Hydrogen in a hard sphere with a cubic field, an electric field and a magnetic field

In atomic units and without spin, H = ½(p + A)² − 1/r + 0.0005(x⁴ + y⁴ + z⁴ − 3x²y² − 3y²z² − 3z²x²) + 0.02z, with A = 0.1(−y, x, 0), in the continuum ball r < 6, with ψ = 0 at its wall. Enclose E, the lowest level with L_z ≡ 3 mod 4. Levels are counted within that sector.

Bounds are rounded outwards (lower ones and floors down, upper ones up). Gaps come from the printed numbers.

Split off U = 0.0005(x⁴ + y⁴ + z⁴ − 3x²y² − 3y²z² − 3z²x²) + 0.02z + 0.005(x² + y²), which is at least −0.432 − 0.12 = −0.552 in the ball. The rest, including 0.1L_z, separates, and local energies bound its first levels:
level | orbital (m) | at least | with U = −0.552
1 | 2p (−1) | −0.1556 | −0.7076
2 | 3d (−1) | 0.0803 | −0.4717
3 | 4f (−1) | 0.3215 | −0.2305
4 | 3p (−1) | 0.3215 | −0.2305
5 | 6h (−5) | 0.4829 | −0.0691
6 | 5g (−1) | 0.5875 | 0.0355
7 | 4d (−1) | 0.7020 | 0.1500
8 | 4f (3) | 0.7215 | 0.1695
9 | 7i (−5) | 0.8092 | 0.2572

Try f = r(6 − r)Y(1, −1), where Y(ℓ, m) are normalized spherical harmonics with Condon–Shortley signs.
  (x⁴ + y⁴ + z⁴ − 3x²y² − 3y²z² − 3z²x²)Y(1, −1) = r⁴[−(√210/63)Y(3, 3) − (√14/21)Y(3, −1) + (√2310/1386)Y(5, 3) + (√55/33)Y(5, −1) + (5√462/462)Y(5, −5)], and ⟨r⁴⟩ = 3024/11.
  zY(1, −1) = r[(√5/5)Y(2, −1)], and ⟨r⟩ = 15/4.
  (x² + y²)Y(1, −1) = r²[(4/5)Y(1, −1) − (2√14/35)Y(3, −1)], and ⟨r²⟩ = 15.
With ⟨½p²⟩ = 7/24 and ⟨1/r⟩ = 7/24, E ≤ 7/24 − 7/24 − 0.1 + 0.06 ≤ −0.0400, and the variance is 0.06276. Temple's bound E ≥ ⟨H⟩ − variance/(ρ − ⟨H⟩) needs a floor ρ under level 2 but above ⟨H⟩, and −0.4717 is too low.

To raise it, replace U by sU − 0.552(1 − s), so that every level rises with s. A floor ρ for one level then stays valid at larger s. There, each negative root of (H − ρ)v = μ(H − ρ)²v in a basis gives a floor ρ + 1/μ for one of the levels below (Lehmann). With 308 polynomials, and each s chosen beforehand from their Ritz values:
s | floor used | new floors, from level 1 | seconds, given the matrices
0.1 | 0.2572 for level 9 | −0.6483, −0.4148, −0.1740, −0.1669, −0.0016, 0.0969, 0.2063, 0.2334 | 0.04
0.25 | 0.2063 for level 7 | −0.5597, −0.3297, −0.0892, −0.0723, 0.0994, 0.1886 | 0.03
0.35 | 0.1886 for level 6 | −0.5008, −0.2731, −0.0328, −0.0096, 0.1666 | 0.03
0.6 | 0.1666 for level 5 | −0.3545, −0.1320, 0.1082, 0.1455 | 0.04
0.65 | 0.1455 for level 4 | −0.3254, −0.1038, 0.1364 | 0.03
1 | 0.1364 for level 3 | −0.1228, 0.0929 | 0.03
With ρ = 0.0929 as the floor for level 2, the single function f gives about −0.04000 − 0.06276/0.1329, so E ≥ −0.52. Three orthogonal functions, each normalized, do better:
function | row of H | row of H² | coefficient
r(6 − r)Y(1, −1) | −0.0400, 0.2000, −0.0484 | 0.06436, 0.17852, −0.03804 | 15
r(6 − r)(r − 15/4)Y(1, −1) | 0.2000, 0.4903, −0.0443 | 0.17852, 0.79237, −0.08742 | −3
r³(6 − r)Y(3, −1) | −0.0484, −0.0443, 0.4972 | −0.03804, −0.08742, 0.59576 | 1
That mixture has ⟨H⟩ ≈ −23.2763/235 ≈ −0.0990, ⟨H²⟩ ≈ 5.52461/235 ≈ 0.02351 and variance 0.0137, so −0.171 ≤ E ≤ −0.099.

Lehmann's lower bound is Temple's for the best mixture. Here it and Ritz's upper bound use polynomials in r, x, y and z that vanish at the wall, and Δ ≈ 0.216 is the distance to level 2.
degree | functions | Lehmann from 0.0929 | Ritz | gap/Δ | seconds, given the matrices
2 | 1 | −0.52 | −0.03 | 2.3 | 0.004
3 | 3 | −0.167 | −0.109 | 0.27 | 0.004
4 | 7 | −0.1307 | −0.1206 | 0.047 | 0.005
5 | 13 | −0.1267 | −0.1214 | 0.025 | 0.004
6 | 22 | −0.1254 | −0.1223 | 0.014 | 0.005
8 | 50 | −0.122799 | −0.122706 | 4.3e-4 | 0.007
10 | 95 | −0.122737 | −0.122714 | 1.1e-4 | 0.01
12 | 161 | −0.12271661 | −0.12271607 | 2.5e-6 | 0.02
15 | 308 | −0.1227161026 | −0.1227160959 | 3.1e-8 | 0.07
The first floor, −0.4717, is below E itself.

The best function has ⟨x⁴ + y⁴ + z⁴ − 3x²y² − 3y²z² − 3z²x²⟩ ≈ −13.3 (f has 0), ⟨z⟩ ≈ −0.430 (f has 0) and ⟨x² + y²⟩ ≈ 7.77 (f has 12.0), and its largest weights are 0.9734 on Y(1, −1), 0.0197 on Y(2, −1), 0.0048 on Y(3, −1), 0.0010 on Y(5, −5) and 5.4e-4 on Y(3, 3) (uncertified).

Scaling the applied fields:
factor | steps in s | level 2's floor before | after | lower | upper
0.1 | 1 | 0.1151 | 0.1683 | −0.065205 | −0.065204
0.3 | 1 | −0.0153 | 0.1464 | −0.082427 | −0.082426
0.7 | 2 | −0.2761 | 0.1114 | −0.108995 | −0.108994
1 | 6 | −0.4717 | 0.0929 | −0.122717 | −0.122716
1.3 | 7 | −0.6673 | 0.0807 | −0.131882 | −0.131881